Two equal rooms joined by two doors

The hard box 0 < x < 6, 0 < y < 5 has a thin hard wall at x = 3, open for 0 < y < 1 and 2 < y < 4. Bound the lowest levels of the continuum −∇².

Bounds, including those on the lowest level's shift, are rounded outwards (lower ones down, upper ones up). Gaps and the shift come from the printed numbers.

Without the wall, the first levels are 61π²/900 = 0.6689 and 34π²/225 = 1.4914. With the doors shut, the first is 34π²/225 = 1.4914. At energy E, the mode sin qy with q = mπ/5 has κ = √(q² − E), and with unit value at the wall and zero at both ends, its slope drops there by D = 2κ coth 3κ.

Weinstein's method lowers the levels by relaxing ψ = 0 on the wall to the single condition ∫gψ dy = 0. Take g = 2 on (1, 1.25), 2 on (1.25, 1.75), 6 on (1.75, 2), 5 on (4, 4.25) and 1 on (4.25, 5), so that G = ∫g sin qy dy = [2 cos(q) + 4 cos(7q/4) − 6 cos(2q) + 5 cos(4q) − 4 cos(17q/4) − cos(5q)]/q. At E = 1.06:

m | κ | D | G | G²/D ≤
1 | 0.8156i | −1.957 | 3.340 | −5.700
2 | 0.7205 | 1.480 | 1.046 | 0.740
3 | 1.579 | 3.158 | 1.8335 | 1.065
4 | 2.2927 | 4.585 | −3.389 | 2.505
5 | 2.968 | 5.936 | −0.637 | 0.069
6 | 3.6266 | 7.253 | −0.241 | 0.009
7 | 4.276 | 8.552 | 0.786 | 0.073
8 | 4.920 | 9.840 | 1.197 | 0.146
9 | 5.560 | 11.12 | −1.5316 | 0.211
11 | 6.834 | 13.67 | 0.304 | 0.007

The modes that the table skips have G = 0. The later terms add at most 0.623, for a total of at most −0.252. A negative total means that the constraint removes the one level below E, so λ₁ ≥ 1.06. From above, let ψ solve −∇²ψ = Eψ in each room. Across the doors it is piecewise linear, with 0 at the ends and 1 at 0.5, 6 at 2.5, 6 at 3 and 5 at 3.5. Its transform is F = [4 sin(q/2) − 2 sin(q) − 12 sin(2q) + 12 sin(5q/2) + 2 sin(3q) + 8 sin(7q/2) − 10 sin(4q)]/q². At E = 1.13:

m | κ | D | F | F²D ≤
1 | 0.85745i | −2.680 | 7.964 | −169.9
2 | 0.6702 | 1.389 | −3.722 | 19.3
3 | 1.55662 | 3.1138 | −3.3286 | 34.5
4 | 2.2774 | 4.555 | 4.199 | 80.4
5 | 2.9563 | 5.913 | 0.811 | 3.9
6 | 3.617 | 7.234 | −0.669 | 3.3
7 | 4.268 | 8.536 | −0.039 | 0.1
8 | 4.913 | 9.826 | −0.184 | 0.4
9 | 5.554 | 11.11 | 1.134 | 14.3
11 | 6.829 | 13.66 | −0.759 | 7.9

The modes that the table skips have F = 0. The later terms add at most 4.4, for a total of at most −1.4. This has the sign of ∫|∇ψ|² − Eψ², so λ₁ ≤ 1.13. With several functions of each kind the sums become matrices, whose negative eigenvalues count the levels. The first row below starts afresh, with a constant g on each piece of wall and a single hat function in each door, and later rows subdivide these, most finely near the wall's tips. Levels that the first row already fixes to within 0.05% are left out.

functions g, ψ | λ₁ | λ₃ | λ₅ | λ₁'s gap/shift | time
2, 2 | 1.01 to 1.18 | 2.36 to 2.53 | 3.26 to 3.54 | 42% | 0.2 s
7, 7 | 1.070 to 1.107 | 2.424 to 2.456 | 3.352 to 3.410 | 9.2% | 0.2 s
14, 14 | 1.0837 to 1.0932 | 2.435 to 2.444 | 3.373 to 3.390 | 2.4% | 0.3 s
31, 31 | 1.08782 to 1.08862 | 2.438 to 2.440 | 3.380 to 3.382 | 0.20% | 0.4 s

The shift of λ₁ from the shut room is 0.4027 to 0.4036, and the table divides by the first. This shift is also the splitting from the lowest odd state, since that ignores the doors.